A lower bound from overlapping impurity models for a C₂₃H₁₃ radical with one pentagon and five hexagons in the Hubbard model

The molecule is C₂₃H₁₃, with the SMILES [CH]1C=Cc2cc3c(cc21)c1cccc2ccc4cccc3c4c21. Its 23 carbons, numbered in that order, have one π orbital each, and the 28 bonds are 1–2–…–9, 10–11–…–23, 1–9, 4–9, 6–21, 7–10, 10–23, 14–23 and 17–22. The Hamiltonian is H = −t Σ hᵢⱼ + U Σ nᵢ↑nᵢ↓, where hᵢⱼ = Σσ (c†ᵢσ cⱼσ + h.c.) hops along a bond. Here t = 1 and U = 2, so energies are in units of t.

We bound E₀, the lowest energy of this finite lattice model with 23 π electrons, by writing H as small impurity models plus free electrons.

Bounds are rounded outwards (lower ones down, upper ones up). Gaps and their percentages come from the printed numbers.

The Hückel levels are −2.611, −2.298, −2.016, −1.870, −1.385, −1.380, −1.235, −1.087, −0.841, −0.811, −0.478, −0.239, 0.536, 0.677, 0.972, 1.123, 1.318, 1.356, 1.698, 1.744, 2.017, 2.205 and 2.603, so 23 free electrons leave an open shell, with one in the orbital at −0.239. The best determinant found gives −20.891 and a matrix-product state of bond dimension 320 gives E₀ ≤ −22.242. The difference, 1.351, serves as the correlation energy.

Let P be the spin-summed density matrix of free electrons at a temperature τ. For τ = 0.5, the best of seven tried for single atoms, the chemical potential is −0.02 and the occupations, each rounded from its full value, are 1.99, 1.98, 1.96, 1.95, 1.88 (×2), 1.84, 1.79, 1.68, 1.66, 1.43, 1.22, 0.50, 0.40, 0.24, 0.18, 0.13, 0.12, 0.06 (×2), 0.03, 0.02 and 0.01. In P, atom i is tied to just one other orbital, its bath fᵢ ∝ Σ Pᵢⱼcⱼ over j ≠ i. Since 2n↑n↓ = (n − 1)² + (n − 1), we take from H, for each atom, the two-orbital piece (nᵢ − 1)² − vΣσ(c†ᵢσfᵢσ + h.c.) + a(nᵢ − 1) + b(Σσ f†ᵢσfᵢσ − 1), with fᵢ normalized. What remains has no interaction, and the lowest energies of all the parts add up to a lower bound, although the fᵢ overlap. A piece's lowest energy is taken over all electron numbers. Below, fᵢ is row i of 100P, rounded and without its smallest entries, for the first of the equivalent atoms; v, a and b are tuned; and the slack is the piece's mean in the symmetry-averaged trial state less its bound.

atoms | fᵢ ∝ | v | a | b | energy ≥ | slack
1, 3 | 57c₂ + 50c₉ − 8c₄ − 7c₃ − 6c₇ − 5c₅ | 0.44 | 0.33 | 0.35 | −0.5136 | 0.101
2 | 57c₁ + 57c₃ − 9c₅ − 9c₈ − 7c₄ − 7c₉ + 3c₆ + 3c₇ | 0.48 | 0.18 | 0.22 | −0.5827 | 0.060
4, 9 | 52c₅ + 50c₃ + 44c₉ − 12c₇ − 8c₁ − 7c₂ − 5c₂₁ + 3c₂₃ | 0.55 | 0.3 | 0.4 | −0.7101 | 0.075
5, 8 | 53c₆ + 52c₄ − 15c₈ − 9c₂ − 8c₂₀ − 6c₂₂ − 5c₁ − 4c₁₀ + 3c₁₈ | 0.35 | 0.29 | 0.22 | −0.3610 | 0.089
6, 7 | 53c₅ + 47c₇ + 45c₂₁ − 12c₉ − 11c₂₃ − 6c₃ − 6c₁₉ − 5c₁₁ + 3c₂ + 3c₁₃ − 3c₁₇ | 0.53 | 0.22 | 0.23 | −0.6721 | 0.081
10, 21 | 52c₁₁ + 48c₂₃ + 45c₇ − 15c₁₃ − 11c₂₁ − 5c₉ − 4c₅ − 4c₁₇ − 3c₁₅ + 3c₁₉ | 0.49 | 0.27 | 0.26 | −0.6002 | 0.073
11, 20 | 58c₁₂ + 52c₁₀ − 14c₁₄ − 8c₈ − 5c₆ + 4c₁₆ − 4c₂₂ | 0.41 | 0.23 | 0.23 | −0.4605 | 0.076
12, 19 | 58c₁₁ + 58c₁₃ − 14c₂₃ − 7c₁₅ − 6c₇ + 3c₁₇ + 3c₂₁ | 0.49 | 0.18 | 0.19 | −0.6002 | 0.048
13, 18 | 58c₁₂ + 51c₁₄ − 15c₁₀ − 8c₁₆ + 3c₆ + 3c₈ − 3c₂₂ | 0.39 | 0.25 | 0.24 | −0.4266 | 0.077
14, 17 | 51c₁₃ + 50c₁₅ + 47c₂₃ − 14c₁₁ − 12c₁₇ − 4c₂₁ − 3c₇ + 3c₁₉ | 0.61 | 0.22 | 0.23 | −0.8186 | 0.061
15, 16 | 60c₁₆ + 50c₁₄ − 14c₂₂ − 8c₁₈ − 7c₁₂ + 4c₂₀ − 3c₁₀ | 0.46 | 0.25 | 0.22 | −0.5473 | 0.058
22, 23 | 48c₂₁ + 48c₂₃ + 47c₁₇ − 14c₁₅ − 14c₁₉ − 11c₇ − 6c₅ − 4c₁₁ + 3c₉ − 3c₁₃ | 0.54 | 0.17 | 0.16 | −0.6902 | 0.062

The 23 pieces add up to at least −13.3835. H's one-body matrix less theirs has eigenvalues e = −2.0463, −1.7832, −1.4418, −1.3014, −0.9665, −0.8843, −0.7160, −0.6985, −0.4294, −0.4104, −0.3129, −0.3125, −0.3120, −0.3108, −0.3107, −0.3090, −0.2246, −0.0783, −0.0735, −0.0364, 0.3710, 0.3996 and 0.9078, and the remainder is Σ e(n − 1) over those orbitals. With 23 electrons Σ e(n − 1) is at least −11.014, so E₀ ≥ −11.014 − 13.3835 = −24.3975. The 23 pieces' slacks add up to 1.662, which is 77% of the 2.1555 between this and the upper bound.

With P unrounded, τ sets how far the baths reach. A piece can also be a bond with its baths (orthogonalized to it and each other), any one-body terms and tuned shares of U. Each bound is found and verified in about 0.5 s for atoms and 3.6 s for bonds, and gaps are shares of the correlation energy.

τ | neighbours' share of Σ Pᵢⱼ², i ≠ j | E₀ ≥ from 23 atoms | gap | E₀ ≥ from 28 bonds | gap
0.1 | 87% | −24.948 | 200% | −23.536 | 96%
0.2 | 88% | −24.826 | 191% | −23.448 | 89%
0.3 | 90% | −24.637 | 177% | −23.343 | 81%
0.5 | 95% | −24.400 | 160% | −23.242 | 74%
0.7 | 97% | −24.460 | 164% | −23.229 | 73%
1 | 99% | −24.754 | 186% | −23.308 | 79%
2 | 99.9% | −25.308 | 227% | −23.529 | 95%

Without baths, the bounds and gaps are −32.221 (739%) for atoms, −29.665 (549%) for bonds, −26.621 (324%) for triples and −24.503 (167%) for connected sets of four. At best, −23.229 ≤ E₀ ≤ −22.242. At other U, the best of those temperatures give:

U | best determinant | E₀ ≤ | τ | E₀ ≥ from atoms | gap | τ | E₀ ≥ from bonds | gap
4 | −12.501 | −15.262 | 1 | −19.197 | 143% | 1 | −16.901 | 59%
8 | −6.611 | −8.567 | 2 | −12.548 | 204% | 2 | −10.026 | 75%